Three-index inequalities that P, Q and G leave violated

Example 1: the radical C₂H₄NO₂ (SMILES NO[C]1CO1), in the valence orbitals of 6-31G

The radical C₂H₄NO₂ (SMILES NO[C]1CO1, with its heavy atoms numbered from the left). Its nuclei are fixed at these points, in Å:
N −0.316 0.319 −1.742
O2 0.108 −0.726 −0.876
C3 0.468 −0.412 0.377
C4 −0.378 −0.249 1.562
O5 0.275 0.84 0.908
H6 −0.332 1.187 −1.205
H7 0.369 0.388 −2.492
H8 0.028 −0.513 2.528
H9 −1.459 −0.236 1.476
We keep 29 electrons in 24 localized ROHF/6-31G valence orbitals of the doublet, freeze 10 core electrons and leave out everything beyond the span of the intrinsic atomic orbitals (built on a minimal ANO-RCC basis). Filled in Hartree–Fock: 1 = sp(N), 2 = σ(N–O2), 3 = σ(N–H6), 4 = σ(N–H7), 5 = sp(O2), 6 = p(O2), 7 = σ(O2–C3), 8 = σ(C3–C4), 9 = σ(C3–O5), 10 = σ(C4–O5), 11 = σ(C4–H8), 12 = σ(C4–H9), 13 = sp(O5), 14 = p(O5). Half filled: 15 = sp(C3). Empty: 16 = σ*(N–O2), 17 = σ*(N–H6), 18 = σ*(N–H7), 19 = σ*(O2–C3), 20 = σ*(C3–C4), 21 = σ*(C3–O5), 22 = σ*(C4–O5), 23 = σ*(C4–H8), 24 = σ*(C4–H9).

H is the Hamiltonian in these orbitals, defined by its integrals rounded to doubles, and E₀ is its lowest doublet energy, in this finite basis and not the continuum. Energies are in millihartree, measured from the Hartree–Fock energy, rounded to −281.89297 hartree. Hartree–Fock means the solution that our iterations reach, which need not be the lowest. Bounds are proved, rounding errors included, and other numbers are only computed. The bounds are rounded outwards, and the windows between them come from the printed numbers. A solve can stop short of its optimum, usually by under 0.1 millihartree, so two solves of the same program can differ slightly.

A lower bound L comes from a semidefinite program that writes H − L as a sum of squares, plus terms that vanish at this electron number and spin. The P, Q and G conditions supply the squares O†O in which O is a sum of terms a_p a_q (P), of terms a†_p a†_q (Q), or of terms a†_p a_q and a constant (G). The T2′ condition supplies (C + u)†(C + u) + (C + v)(C + v)†, whose three-body parts cancel. Here C is a sum of cubic terms a†_p a_q a_r, and u and v are sums of single annihilators. The T1 condition supplies C†C + CC† with C a sum of terms a_p a_q a_r. We take the state with S_z = S, and call cubic terms doublet or quartet as they change S_z by ½ or 3/2. The quartet part of T2′ has no u or v, so it is plain T2. The dual program minimizes the energy over one- and two-electron density matrices that give the vanishing terms a zero mean and no allowed square a negative one. No real state need have these relaxed density matrices. A square's mean is a quadratic form in its coefficients, so each condition says that this form's matrix has no negative eigenvalue. To write it, we normal-order the terms with respect to Hartree–Fock, and count distinct products of spin-orbital operators as orthonormal.

An upper bound comes from a trial state, for which we try two or more choices of orbitals and starting point, suggested by a rough solve with the whole T2′ doublet, and keep the most promising. Apart from the bound, we compute the state's second-order perturbation correction, from a random sample of its terms if there are too many to sum.

A selected-CI trial state of about 500,000 determinants in localized orbitals gives E₀ ≤ −270.3, and second-order perturbation theory would lower its energy by 2.8. P, Q and G give E₀ ≥ −367.6, so the window between the bounds is 97.3 wide.

We show by hand that no state has the relaxed density matrices of P, Q and G. Any C that is cubic in creators and annihilators has {C†, C} = C†C + CC† ≥ 0, and this anticommutator is at most a two-electron operator. To find short C that violate it, we take the terms that weigh most in the lowest eigenvectors of the T1 and T2 matrices, up to 900 for each spin and symmetry, and run a beam search over sums of up to four of them. Here are a few, picked for both violation and variety, with their coefficients rounded to integers. Spin orbitals are written as an orbital's number and a spin, n is a†a, and means are in thousandths. Everything is real, so ⟨{B†, A}⟩ = ⟨{A†, B}⟩.

Inequality 1 is of type T1, on 1 = sp(N), 4 = σ(N–H7) and 18 = σ*(N–H7).
Let C = a18↓ a4↓ a1↓.
{C†, C} = 1 − n1↓ − n4↓ − n18↓ + n1↓ n4↓ + n1↓ n18↓ + n4↓ n18↓
operator | trial state | relaxed
n1↓ | 994.28 | 974.37
n4↓ | 988.71 | 984.32
n18↓ | 11.77 | 15.93
n1↓ n4↓ | 983.07 | 963.03
n1↓ n18↓ | 11.01 | 9.22
n4↓ n18↓ | 1.63 | 1.48
At the relaxed density matrices:
⟨{C†, C}⟩ = 1000 − 974.37 − 984.32 − 15.93 + 963.03 + 9.22 + 1.48 = −0.89
That is negative, where the trial state gives 0.95. Imposing T1 on this triple of orbitals, with every choice of spins, raises the lower bound by less than 0.01.

Inequality 2 is of type T2, on 4 = σ(N–H7), 15 = sp(C3), 16 = σ*(N–O2) and 18 = σ*(N–H7).
Let A = a†16↑ a18↓ a4↓ and B = a†16↑ a18↓ a15↓.
{A†, A} = n16↑ − n4↓ n16↑ − n16↑ n18↓ + n4↓ n18↓
{B†, B} = n16↑ − n15↓ n16↑ − n16↑ n18↓ + n15↓ n18↓
{A†, B} = −n16↑ a†4↓ a15↓ + n18↓ a†4↓ a15↓
operator | trial state | relaxed
n16↑ | 24.20 | 52.35
n4↓ n16↑ | 22.97 | 44.19
n16↑ n18↓ | 1.31 | 10.06
n4↓ n18↓ | 1.63 | 1.48
n16↑ a†4↓ a15↓ | −0.29 | −3.85
n18↓ a†4↓ a15↓ | 0.02 | 0.11
n15↓ n16↑ | 2.85 | 25.82
n15↓ n18↓ | 0.30 | 9.01
At the relaxed density matrices:
⟨{A†, A}⟩ = 52.35 − 44.19 − 10.06 + 1.48 = −0.42
⟨{B†, B}⟩ = 52.35 − 25.82 − 10.06 + 9.01 = 25.48
⟨{A†, B}⟩ = 3.85 + 0.11 = 3.96
Take C = 5A − B. Then ⟨{C†, C}⟩ = −25·0.42 + 25.48 − 10·3.96 = −24.62.
That is negative, where the trial state gives 55.99. Imposing T2′ on these triples of orbitals, with every choice of spins and any u and v, raises the lower bound by less than 0.01.

Inequality 3 is of type T1, on 8 = σ(C3–C4), 15 = sp(C3) and 20 = σ*(C3–C4).
Let A = a20↓ a15↓ a8↑ and B = a15↓ a8↓ a20↑.
{A†, A} = 1 − n8↑ − n15↓ − n20↓ + n8↑ n15↓ + n8↑ n20↓ + n15↓ n20↓
{B†, B} = 1 − n20↑ − n8↓ − n15↓ + n8↓ n20↑ + n15↓ n20↑ + n8↓ n15↓
{A†, B} = −a†8↑ a†20↓ a8↓ a20↑
operator | trial state | relaxed
n8↑ | 984.73 | 977.15
n15↓ | 25.91 | 76.42
n20↓ | 15.90 | 22.85
n8↑ n15↓ | 23.52 | 63.82
n8↑ n20↓ | 7.79 | 7.85
n15↓ n20↓ | 0.77 | 6.54
a†8↑ a†20↓ a8↓ a20↑ | 3.03 | 3.92
n20↑ | 19.70 | 30.14
n8↓ | 982.48 | 972.88
n8↓ n20↑ | 9.44 | 11.58
n15↓ n20↑ | 3.02 | 12.08
n8↓ n15↓ | 22.63 | 62.27
At the relaxed density matrices:
⟨{A†, A}⟩ = 1000 − 977.15 − 76.42 − 22.85 + 63.82 + 7.85 + 6.54 = 1.79
⟨{B†, B}⟩ = 1000 − 30.14 − 972.88 − 76.42 + 11.58 + 12.08 + 62.27 = 6.49
⟨{A†, B}⟩ = −3.92
Take C = 2A + B. Then ⟨{C†, C}⟩ = 4·1.79 + 6.49 − 4·3.92 = −2.03.
That is negative, where the trial state gives 17.04. Imposing T1 on these triples of orbitals, with every choice of spins, raises the lower bound by less than 0.01.

Inequality 4 is of type T2, on 10 = σ(C4–O5), 11 = σ(C4–H8), 12 = σ(C4–H9), 22 = σ*(C4–O5) and 23 = σ*(C4–H8).
Let A = a†10↑ a23↑ a11↑, B = a†12↑ a23↑ a11↑ and D = a†22↓ a23↓ a23↑.
{A†, A} = n10↑ − n10↑ n11↑ − n10↑ n23↑ + n11↑ n23↑
{B†, B} = n12↑ − n11↑ n12↑ + n11↑ n23↑ − n12↑ n23↑
{D†, D} = n22↓ − n22↓ n23↑ + n23↑ n23↓ − n22↓ n23↓
{A†, B} = a†12↑ a10↑ − n11↑ a†12↑ a10↑ − n23↑ a†12↑ a10↑
{A†, D} = −a†11↑ a†22↓ a23↓ a10↑
{B†, D} = −a†11↑ a†22↓ a23↓ a12↑
operator | trial state | relaxed
n10↑ | 983.08 | 977.81
n10↑ n11↑ | 972.45 | 967.86
n10↑ n23↑ | 10.47 | 10.83
n11↑ n23↑ | 1.73 | 1.18
a†12↑ a10↑ | 1.76 | 1.58
n11↑ a†12↑ a10↑ | 1.76 | 2.05
n23↑ a†12↑ a10↑ | −0.03 | −1.20
a†11↑ a†22↓ a23↓ a10↑ | −2.32 | −3.84
n12↑ | 989.22 | 984.05
n11↑ n12↑ | 978.56 | 974.67
n12↑ n23↑ | 10.47 | 9.85
a†11↑ a†22↓ a23↓ a12↑ | 0.26 | 1.31
n22↓ | 19.02 | 26.10
n22↓ n23↑ | 0.93 | 8.82
n23↑ n23↓ | 8.33 | 14.59
n22↓ n23↓ | 0.36 | 7.68
At the relaxed density matrices:
⟨{A†, A}⟩ = 977.81 − 967.86 − 10.83 + 1.18 = 0.30
⟨{B†, B}⟩ = 984.05 − 974.67 + 1.18 − 9.85 = 0.71
⟨{D†, D}⟩ = 26.10 − 8.82 + 14.59 − 7.68 = 24.19
⟨{A†, B}⟩ = 1.58 − 2.05 + 1.20 = 0.73
⟨{A†, D}⟩ = 3.84
⟨{B†, D}⟩ = −1.31
Take C = 4A − 2B − D. Then ⟨{C†, C}⟩ = 16·0.30 + 4·0.71 + 24.19 − 16·0.73 − 8·3.84 − 4·1.31 = −15.81.
That is negative, where the trial state gives 43.90. Imposing T2′ on these triples of orbitals, with every choice of spins and any u and v, raises the lower bound by 0.04.

Inequality 5 is of type T1, on 11 = σ(C4–H8), 12 = σ(C4–H9), 14 = p(O5), 23 = σ*(C4–H8) and 24 = σ*(C4–H9).
Let A = a24↑ a23↑ a12↑, B = a24↑ a23↑ a11↑ and D = a24↑ a23↑ a14↑.
{A†, A} = 1 − n12↑ − n23↑ − n24↑ + n12↑ n23↑ + n12↑ n24↑ + n23↑ n24↑
{B†, B} = 1 − n11↑ − n23↑ − n24↑ + n11↑ n23↑ + n11↑ n24↑ + n23↑ n24↑
{D†, D} = 1 − n14↑ − n23↑ − n24↑ + n14↑ n23↑ + n14↑ n24↑ + n23↑ n24↑
{A†, B} = −a†12↑ a11↑ + n23↑ a†12↑ a11↑ + n24↑ a†12↑ a11↑
{A†, D} = −a†12↑ a14↑ + n23↑ a†12↑ a14↑ + n24↑ a†12↑ a14↑
{B†, D} = −a†11↑ a14↑ + n23↑ a†11↑ a14↑ + n24↑ a†11↑ a14↑
operator | trial state | relaxed
n12↑ | 989.22 | 984.05
n23↑ | 11.01 | 16.53
n24↑ | 11.05 | 16.83
n12↑ n23↑ | 10.47 | 9.85
n12↑ n24↑ | 1.82 | 1.47
n23↑ n24↑ | 0.18 | 6.71
a†12↑ a11↑ | 0.67 | −0.10
n23↑ a†12↑ a11↑ | 0.63 | 0.87
n24↑ a†12↑ a11↑ | 0.60 | 0.62
a†12↑ a14↑ | −0.74 | −1.23
n23↑ a†12↑ a14↑ | −0.14 | −1.04
n24↑ a†12↑ a14↑ | −0.62 | −1.20
n11↑ | 989.14 | 984.05
n11↑ n23↑ | 1.73 | 1.18
n11↑ n24↑ | 10.50 | 10.23
a†11↑ a14↑ | 0.68 | 1.18
n23↑ a†11↑ a14↑ | 0.64 | 1.19
n24↑ a†11↑ a14↑ | 0.13 | 0.85
n14↑ | 996.68 | 991.49
n14↑ n23↑ | 10.47 | 12.76
n14↑ n24↑ | 10.62 | 13.54
At the relaxed density matrices:
⟨{A†, A}⟩ = 1000 − 984.05 − 16.53 − 16.83 + 9.85 + 1.47 + 6.71 = 0.62
⟨{B†, B}⟩ = 1000 − 984.05 − 16.53 − 16.83 + 1.18 + 10.23 + 6.71 = 0.71
⟨{D†, D}⟩ = 1000 − 991.49 − 16.53 − 16.83 + 12.76 + 13.54 + 6.71 = 8.16
⟨{A†, B}⟩ = 0.10 + 0.87 + 0.62 = 1.59
⟨{A†, D}⟩ = 1.23 − 1.04 − 1.20 = −1.01
⟨{B†, D}⟩ = −1.18 + 1.19 + 0.85 = 0.86
Take C = 3A − 3B + D. Then ⟨{C†, C}⟩ = 9·0.62 + 9·0.71 + 8.16 − 18·1.59 − 6·1.01 − 6·0.86 = −19.71.
That is negative, where the trial state gives 13.39. Imposing T1 on these triples of orbitals, with every choice of spins, raises the lower bound by 0.03.

Inequality 6 is of type T1, on 8 = σ(C3–C4), 11 = σ(C4–H8), 12 = σ(C4–H9), 22 = σ*(C4–O5) and 23 = σ*(C4–H8).
Let A = a23↓ a11↓ a22↑, B = a22↓ a11↓ a23↑, D = a12↓ a11↓ a8↑ and F = a11↓ a8↓ a12↑.
{A†, A} = 1 − n22↑ − n11↓ − n23↓ + n11↓ n22↑ + n22↑ n23↓ + n11↓ n23↓
{B†, B} = 1 − n23↑ − n11↓ − n22↓ + n11↓ n23↑ + n22↓ n23↑ + n11↓ n22↓
{D†, D} = 1 − n8↑ − n11↓ − n12↓ + n8↑ n11↓ + n8↑ n12↓ + n11↓ n12↓
{F†, F} = 1 − n12↑ − n8↓ − n11↓ + n8↓ n12↑ + n11↓ n12↑ + n8↓ n11↓
{A†, B} = a†22↑ a†23↓ a22↓ a23↑
{A†, D} = a†22↑ a†23↓ a12↓ a8↑
{A†, F} = −a†22↑ a†23↓ a8↓ a12↑
{B†, D} = a†23↑ a†22↓ a12↓ a8↑
{B†, F} = −a†23↑ a†22↓ a8↓ a12↑
{D†, F} = −a†8↑ a†12↓ a8↓ a12↑
operator | trial state | relaxed
n22↑ | 19.73 | 32.52
n11↓ | 989.04 | 983.81
n23↓ | 10.90 | 16.26
n11↓ n22↑ | 18.89 | 23.22
n22↑ n23↓ | 0.94 | 8.97
n11↓ n23↓ | 1.65 | 1.01
a†22↑ a†23↓ a22↓ a23↑ | 0.57 | 0.69
a†22↑ a†23↓ a12↓ a8↑ | 4.69 | 28.99
a†22↑ a†23↓ a8↓ a12↑ | 4.89 | 28.55
n23↑ | 11.01 | 16.53
n22↓ | 19.02 | 26.10
n11↓ n23↑ | 2.49 | 1.61
n22↓ n23↑ | 0.93 | 8.82
n11↓ n22↓ | 18.15 | 17.54
a†23↑ a†22↓ a12↓ a8↑ | 4.79 | 30.28
a†23↑ a†22↓ a8↓ a12↑ | 4.69 | 28.82
n8↑ | 984.73 | 977.15
n12↓ | 989.02 | 983.80
n8↑ n11↓ | 974.53 | 967.90
n8↑ n12↓ | 974.52 | 968.09
n11↓ n12↓ | 978.27 | 974.47
a†8↑ a†12↓ a8↓ a12↑ | 0.52 | 0.53
n12↑ | 989.22 | 984.05
n8↓ | 982.48 | 972.88
n8↓ n12↑ | 972.53 | 964.30
n11↓ n12↑ | 978.98 | 974.66
n8↓ n11↓ | 971.83 | 963.75
At the relaxed density matrices:
⟨{A†, A}⟩ = 1000 − 32.52 − 983.81 − 16.26 + 23.22 + 8.97 + 1.01 = 0.61
⟨{B†, B}⟩ = 1000 − 16.53 − 983.81 − 26.10 + 1.61 + 8.82 + 17.54 = 1.53
⟨{D†, D}⟩ = 1000 − 977.15 − 983.81 − 983.80 + 967.90 + 968.09 + 974.47 = 965.70
⟨{F†, F}⟩ = 1000 − 984.05 − 972.88 − 983.81 + 964.30 + 974.66 + 963.75 = 961.97
⟨{A†, B}⟩ = 0.69
⟨{A†, D}⟩ = 28.99
⟨{A†, F}⟩ = −28.55
⟨{B†, D}⟩ = 30.28
⟨{B†, F}⟩ = −28.82
⟨{D†, F}⟩ = −0.53
Take C = 20A + 14B − D + F. Then ⟨{C†, C}⟩ = 400·0.61 + 196·1.53 + 965.70 + 961.97 + 560·0.69 − 40·28.99 − 40·28.55 − 28·30.28 − 28·28.82 + 2·0.53 = −1097.39.
That is negative, where the trial state gives 2812.73. Imposing T1 on these triples of orbitals, with every choice of spins, raises the lower bound by 0.04.

Now we try longer operators. For each condition below we find the lowest eigenvector of its whole matrix at the relaxed density matrices of P, Q and G. We rank its cubic terms by their squared coefficient times their diagonal element's height above that eigenvalue. We take the highest, with every choice of spins on the same orbitals, and impose the condition on those alone, with any u and v for T2′. The eigenvalues are those of that smaller matrix, in thousandths. A negative eigenvalue is a violation, and any above −0.05 is shown as 0.

T1 doublet:
cubic terms | lowest eigenvalue | fifth | E₀ ≥ | gain
32 | 0 | 0 | −367.6 | 0.0
110 | −3.0 | 0 | −367.5 | 0.1
386 | −9.3 | −3.5 | −367.1 | 0.5
1142 | −12.5 | −7.5 | −363.8 | 3.8
3480 | −14.7 | −10.4 | −354.5 | 13.1
9170 | −15.5 | −13.1 | −340.3 | 27.3
13248 (all) | −15.6 | −13.6 | −330.0 | 37.6

T2 quartet:
cubic terms | lowest eigenvalue | fifth | E₀ ≥ | gain
20 | 0 | 0 | −367.6 | 0.0
60 | −2.9 | 0 | −367.5 | 0.1
200 | −6.1 | −0.9 | −367.3 | 0.3
600 | −9.4 | −4.5 | −366.3 | 1.3
2000 | −12.0 | −7.7 | −362.2 | 5.4
6000 | −13.2 | −10.0 | −352.4 | 15.2
13248 (all) | −13.4 | −12.5 | −336.3 | 31.3

T2′ doublet:
cubic terms | lowest eigenvalue | fifth | E₀ ≥ | gain
40 | 0 | 0 | −367.6 | 0.0
122 | −4.1 | 0 | −367.4 | 0.2
384 | −13.9 | −2.0 | −366.1 | 1.5
1176 | −26.4 | −11.2 | −359.5 | 8.1
3856 | −37.2 | −23.4 | −337.5 | 30.1
11180 | −44.7 | −33.3 | −308.9 | 58.7
40896 (all) | −49.0 | −44.2 | −276.8 | 90.8

Example 2: HC≡C···H···F with H1 1.45 Å from C2 and 1.05 Å from F (doublet), in the valence orbitals of 6-31G

The definitions and methods carry over from above, with every symbol now referring to this example.

The reacting complex HC≡C···H···F, with H1 1.45 Å from C2 and 1.05 Å from F, in a straight line. Its nuclei are fixed at these points, in Å:
H1 0 0 0.818
C2 0 0 −0.632
C3 0 0 −1.826
H4 0 0 −2.876
F 0 0 1.868
We keep 17 electrons in 14 localized ROHF/6-31G valence orbitals of the doublet, freeze 6 core electrons and leave out everything beyond the span of the intrinsic atomic orbitals (built on a minimal ANO-RCC basis). Filled in Hartree–Fock: 1 = σ(H1–F), 2 = sp(C2), 3 = σ(C2–C3), 4 = πx(C2–C3), 5 = σ(C3–H4), 6 = sp(F), 7 = py(F), 8 = px(F). Half filled: 9 = πy(C2–C3). Empty: 10 = σ*(H1–F), 11 = πx*(C2–C3), 12 = πy*(C2–C3), 13 = σ*(C2–C3), 14 = σ*(C3–H4).

Energies are in millihartree, measured from the Hartree–Fock energy, rounded to −176.07573 hartree.

A selected-CI trial state of about 67,000 determinants in natural orbitals gives E₀ ≤ −152.2, and second-order perturbation theory would lower its energy by 0.02. P, Q and G give E₀ ≥ −196.3, so the window between the bounds is 44.1 wide.

Inequality 1 is of type T1, on 9 = πy(C2–C3) and 12 = πy*(C2–C3).
Let C = a12↑ a9↑ a9↓.
{C†, C} = 1 − n9↑ − n12↑ − n9↓ + n9↑ n12↑ + n9↑ n9↓ + n9↓ n12↑
operator | trial state | relaxed
n9↑ | 937.9 | 936.7
n12↑ | 70.6 | 76.8
n9↓ | 952.6 | 777.4
n9↑ n12↑ | 12.1 | 16.3
n9↑ n9↓ | 909.2 | 735.1
n9↓ n12↑ | 41.6 | 28.4
At the relaxed density matrices:
⟨{C†, C}⟩ = 1000 − 936.7 − 76.8 − 777.4 + 16.3 + 735.1 + 28.4 = −11.1
That is negative, where the trial state gives 1.8. Imposing T1 on this triple of orbitals, with every choice of spins, raises the lower bound by 0.03.

Inequality 2 is of type T2, on 9 = πy(C2–C3), 11 = πx*(C2–C3) and 12 = πy*(C2–C3).
Let C = a†11↑ a12↓ a9↓.
{C†, C} = n11↑ − n9↓ n11↑ − n11↑ n12↓ + n9↓ n12↓
operator | trial state | relaxed
n11↑ | 62.4 | 71.0
n9↓ n11↑ | 53.4 | 61.9
n11↑ n12↓ | 10.1 | 20.9
n9↓ n12↓ | 3.9 | 1.3
At the relaxed density matrices:
⟨{C†, C}⟩ = 71.0 − 61.9 − 20.9 + 1.3 = −10.5
That is negative, where the trial state gives 2.8. Imposing T2′ on this triple of orbitals, with every choice of spins and any u and v, raises the lower bound by 0.19.

Inequality 3 is of type T1, on 1 = σ(H1–F), 2 = sp(C2) and 10 = σ*(H1–F).
Let C = a10↓ a2↓ a1↓.
{C†, C} = 1 − n1↓ − n2↓ − n10↓ + n1↓ n2↓ + n1↓ n10↓ + n2↓ n10↓
operator | trial state | relaxed
n1↓ | 861.6 | 898.0
n2↓ | 216.5 | 515.1
n10↓ | 16.0 | 20.0
n1↓ n2↓ | 89.4 | 419.2
n1↓ n10↓ | 3.9 | 4.5
n2↓ n10↓ | 1.4 | 1.2
At the relaxed density matrices:
⟨{C†, C}⟩ = 1000 − 898.0 − 515.1 − 20.0 + 419.2 + 4.5 + 1.2 = −8.2
That is negative, where the trial state gives 0.6. Imposing T1 on this triple of orbitals, with every choice of spins, raises the lower bound by 1.43.

Inequality 4 is of type T2, on 4 = πx(C2–C3), 9 = πy(C2–C3), 11 = πx*(C2–C3) and 12 = πy*(C2–C3).
Let A = a†12↑ a11↑ a4↓ and B = a†9↑ a4↑ a4↓.
{A†, A} = n12↑ − n11↑ n12↑ + n4↓ n11↑ − n4↓ n12↑
{B†, B} = n9↑ − n4↑ n9↑ + n4↑ n4↓ − n4↓ n9↑
{A†, B} = a†9↑ a†11↑ a12↑ a4↑
operator | trial state | relaxed
n12↑ | 70.6 | 76.8
n11↑ n12↑ | 6.0 | 11.6
n4↓ n11↑ | 32.5 | 22.3
n4↓ n12↑ | 61.2 | 67.1
a†9↑ a†11↑ a12↑ a4↑ | −45.6 | −48.4
n9↑ | 937.9 | 936.7
n4↑ n9↑ | 889.1 | 882.8
n4↑ n4↓ | 921.4 | 744.5
n4↓ n9↑ | 903.9 | 735.0
At the relaxed density matrices:
⟨{A†, A}⟩ = 76.8 − 11.6 + 22.3 − 67.1 = 20.4
⟨{B†, B}⟩ = 936.7 − 882.8 + 744.5 − 735.0 = 63.4
⟨{A†, B}⟩ = −48.4
Take C = 2A + B. Then ⟨{C†, C}⟩ = 4·20.4 + 63.4 − 4·48.4 = −48.6.
That is negative, where the trial state gives 27.5. Imposing T2′ on these triples of orbitals, with every choice of spins and any u and v, raises the lower bound by 0.47.

Inequality 5 is of type T2, on 2 = sp(C2), 3 = σ(C2–C3), 4 = πx(C2–C3), 9 = πy(C2–C3), 11 = πx*(C2–C3) and 12 = πy*(C2–C3).
Let A = a†9↓ a11↑ a2↑, B = a†9↓ a11↑ a3↑ and D = a†12↓ a4↑ a2↑.
{A†, A} = n9↓ + n2↑ n11↑ − n2↑ n9↓ − n9↓ n11↑
{B†, B} = n9↓ + n3↑ n11↑ − n3↑ n9↓ − n9↓ n11↑
{D†, D} = n12↓ + n2↑ n4↑ − n2↑ n12↓ − n4↑ n12↓
{A†, B} = n11↑ a†2↑ a3↑ − n9↓ a†2↑ a3↑
{A†, D} = −a†11↑ a†12↓ a9↓ a4↑
{B†, D} = 0
operator | trial state | relaxed
n9↓ | 952.58 | 777.38
n2↑ n11↑ | 53.69 | 44.67
n2↑ n9↓ | 937.50 | 765.11
n9↓ n11↑ | 53.39 | 61.86
n11↑ a†2↑ a3↑ | −0.76 | −4.49
n9↓ a†2↑ a3↑ | 1.23 | 1.02
a†11↑ a†12↓ a9↓ a4↑ | −72.12 | −85.77
n3↑ n11↑ | 60.58 | 65.56
n3↑ n9↓ | 947.00 | 771.61
n12↓ | 39.63 | 38.26
n2↑ n4↑ | 923.14 | 922.78
n2↑ n12↓ | 38.06 | 21.74
n4↑ n12↓ | 31.51 | 24.28
At the relaxed density matrices:
⟨{A†, A}⟩ = 777.38 + 44.67 − 765.11 − 61.86 = −4.92
⟨{B†, B}⟩ = 777.38 + 65.56 − 771.61 − 61.86 = 9.47
⟨{D†, D}⟩ = 38.26 + 922.78 − 21.74 − 24.28 = 915.02
⟨{A†, B}⟩ = −4.49 − 1.02 = −5.51
⟨{A†, D}⟩ = 85.77
Take C = 8A + 2B − D. Then ⟨{C†, C}⟩ = −64·4.92 + 4·9.47 + 915.02 − 32·5.51 − 16·85.77 = −910.62.
That is negative, where the trial state gives 711.00. Imposing T2′ on these triples of orbitals, with every choice of spins and any u and v, raises the lower bound by 0.12.

Inequality 6 is of type T1, on 2 = sp(C2), 4 = πx(C2–C3), 11 = πx*(C2–C3) and 13 = σ*(C2–C3).
Let A = a11↑ a4↑ a4↓, B = a11↑ a2↑ a2↓ and D = a13↑ a11↑ a2↓.
{A†, A} = 1 − n4↑ − n11↑ − n4↓ + n4↑ n11↑ + n4↑ n4↓ + n4↓ n11↑
{B†, B} = 1 − n2↑ − n11↑ − n2↓ + n2↑ n11↑ + n2↑ n2↓ + n2↓ n11↑
{D†, D} = 1 − n11↑ − n13↑ − n2↓ + n11↑ n13↑ + n2↓ n11↑ + n2↓ n13↑
{A†, B} = a†4↑ a†4↓ a2↓ a2↑
{A†, D} = −a†4↑ a†4↓ a2↓ a13↑
{B†, D} = a†2↑ a13↑ − n11↑ a†2↑ a13↑ − n2↓ a†2↑ a13↑
operator | trial state | relaxed
n4↑ | 946.08 | 942.42
n11↑ | 62.37 | 71.04
n4↓ | 955.51 | 780.29
n4↑ n11↑ | 11.99 | 16.28
n4↑ n4↓ | 921.36 | 744.48
n4↓ n11↑ | 32.48 | 22.26
a†4↑ a†4↓ a2↓ a2↑ | 0.47 | 5.24
a†4↑ a†4↓ a2↓ a13↑ | −10.26 | −14.67
n2↑ | 976.21 | 966.42
n2↓ | 216.50 | 515.12
n2↑ n11↑ | 53.69 | 44.67
n2↑ n2↓ | 195.95 | 495.97
n2↓ n11↑ | 16.67 | 22.10
a†2↑ a13↑ | −31.77 | −11.82
n11↑ a†2↑ a13↑ | −0.42 | 0.88
n2↓ a†2↑ a13↑ | −6.33 | 13.39
n13↑ | 10.01 | 12.54
n11↑ n13↑ | 1.18 | 4.88
n2↓ n13↑ | 2.50 | 7.39
At the relaxed density matrices:
⟨{A†, A}⟩ = 1000 − 942.42 − 71.04 − 780.29 + 16.28 + 744.48 + 22.26 = −10.73
⟨{B†, B}⟩ = 1000 − 966.42 − 71.04 − 515.12 + 44.67 + 495.97 + 22.10 = 10.16
⟨{D†, D}⟩ = 1000 − 71.04 − 12.54 − 515.12 + 4.88 + 22.10 + 7.39 = 435.67
⟨{A†, B}⟩ = 5.24
⟨{A†, D}⟩ = 14.67
⟨{B†, D}⟩ = −11.82 − 0.88 − 13.39 = −26.09
Take C = 15A − 4B − D. Then ⟨{C†, C}⟩ = −225·10.73 + 16·10.16 + 435.67 − 120·5.24 − 30·14.67 − 8·26.09 = −3093.64.
That is negative, where the trial state gives 767.54. Imposing T1 on these triples of orbitals, with every choice of spins, raises the lower bound by 0.09.

Inequality 7 is of type T1, on 2 = sp(C2), 3 = σ(C2–C3), 4 = πx(C2–C3), 9 = πy(C2–C3), 11 = πx*(C2–C3) and 12 = πy*(C2–C3).
Let A = a12↑ a11↑ a2↑, B = a12↑ a11↑ a3↑, D = a11↑ a9↑ a2↑ and F = a9↑ a4↑ a2↑.
{A†, A} = 1 − n2↑ − n11↑ − n12↑ + n2↑ n11↑ + n2↑ n12↑ + n11↑ n12↑
{B†, B} = 1 − n3↑ − n11↑ − n12↑ + n3↑ n11↑ + n3↑ n12↑ + n11↑ n12↑
{D†, D} = 1 − n2↑ − n9↑ − n11↑ + n2↑ n9↑ + n2↑ n11↑ + n9↑ n11↑
{F†, F} = 1 − n2↑ − n4↑ − n9↑ + n2↑ n4↑ + n2↑ n9↑ + n4↑ n9↑
{A†, B} = −a†2↑ a3↑ + n11↑ a†2↑ a3↑ + n12↑ a†2↑ a3↑
{A†, D} = a†12↑ a9↑ − n2↑ a†12↑ a9↑ − n11↑ a†12↑ a9↑
{A†, F} = a†11↑ a†12↑ a9↑ a4↑
{B†, D} = −a†3↑ a†12↑ a9↑ a2↑
{B†, F} = 0
{D†, F} = a†11↑ a4↑ − n2↑ a†11↑ a4↑ − n9↑ a†11↑ a4↑
operator | trial state | relaxed
n2↑ | 976.21 | 966.42
n11↑ | 62.37 | 71.04
n12↑ | 70.60 | 76.81
n2↑ n11↑ | 53.69 | 44.67
n2↑ n12↑ | 61.77 | 50.52
n11↑ n12↑ | 5.99 | 11.59
a†2↑ a3↑ | 0.52 | −1.78
n11↑ a†2↑ a3↑ | −0.76 | −4.49
n12↑ a†2↑ a3↑ | −0.77 | −4.48
a†12↑ a9↑ | 150.12 | 104.60
n2↑ a†12↑ a9↑ | 148.72 | 106.21
n11↑ a†12↑ a9↑ | 6.30 | 7.71
a†11↑ a†12↑ a9↑ a4↑ | −21.89 | −34.36
n3↑ | 991.55 | 988.42
n3↑ n11↑ | 60.58 | 65.56
n3↑ n12↑ | 68.74 | 71.31
a†3↑ a†12↑ a9↑ a2↑ | 0.53 | 0.57
n9↑ | 937.89 | 936.67
n2↑ n9↑ | 915.03 | 917.13
n9↑ n11↑ | 54.92 | 62.52
a†11↑ a4↑ | 125.59 | 80.71
n2↑ a†11↑ a4↑ | 124.57 | 82.19
n9↑ a†11↑ a4↑ | 120.81 | 74.64
n4↑ | 946.08 | 942.42
n2↑ n4↑ | 923.14 | 922.78
n4↑ n9↑ | 889.07 | 882.81
At the relaxed density matrices:
⟨{A†, A}⟩ = 1000 − 966.42 − 71.04 − 76.81 + 44.67 + 50.52 + 11.59 = −7.49
⟨{B†, B}⟩ = 1000 − 988.42 − 71.04 − 76.81 + 65.56 + 71.31 + 11.59 = 12.19
⟨{D†, D}⟩ = 1000 − 966.42 − 936.67 − 71.04 + 917.13 + 44.67 + 62.52 = 50.19
⟨{F†, F}⟩ = 1000 − 966.42 − 942.42 − 936.67 + 922.78 + 917.13 + 882.81 = 877.21
⟨{A†, B}⟩ = 1.78 − 4.49 − 4.48 = −7.19
⟨{A†, D}⟩ = 104.60 − 106.21 − 7.71 = −9.32
⟨{A†, F}⟩ = −34.36
⟨{B†, D}⟩ = −0.57
⟨{D†, F}⟩ = 80.71 − 82.19 − 74.64 = −76.12
Take C = 10A + 3B + 2D + F. Then ⟨{C†, C}⟩ = −100·7.49 + 9·12.19 + 4·50.19 + 877.21 − 60·7.19 − 40·9.32 − 20·34.36 − 12·0.57 − 4·76.12 = −1364.04.
That is negative, where the trial state gives 1137.53. Imposing T1 on these triples of orbitals, with every choice of spins, raises the lower bound by 0.46.

Now we try longer operators.

T2′ doublet:
cubic terms | lowest eigenvalue | fifth | E₀ ≥ | gain
46 | −12.0 | 0 | −195.7 | 0.6
122 | −29.0 | −4.9 | −192.7 | 3.6
374 | −39.8 | −10.4 | −186.7 | 9.6
988 | −43.9 | −19.9 | −169.7 | 26.6
8036 (all) | −45.0 | −34.5 | −153.9 | 42.4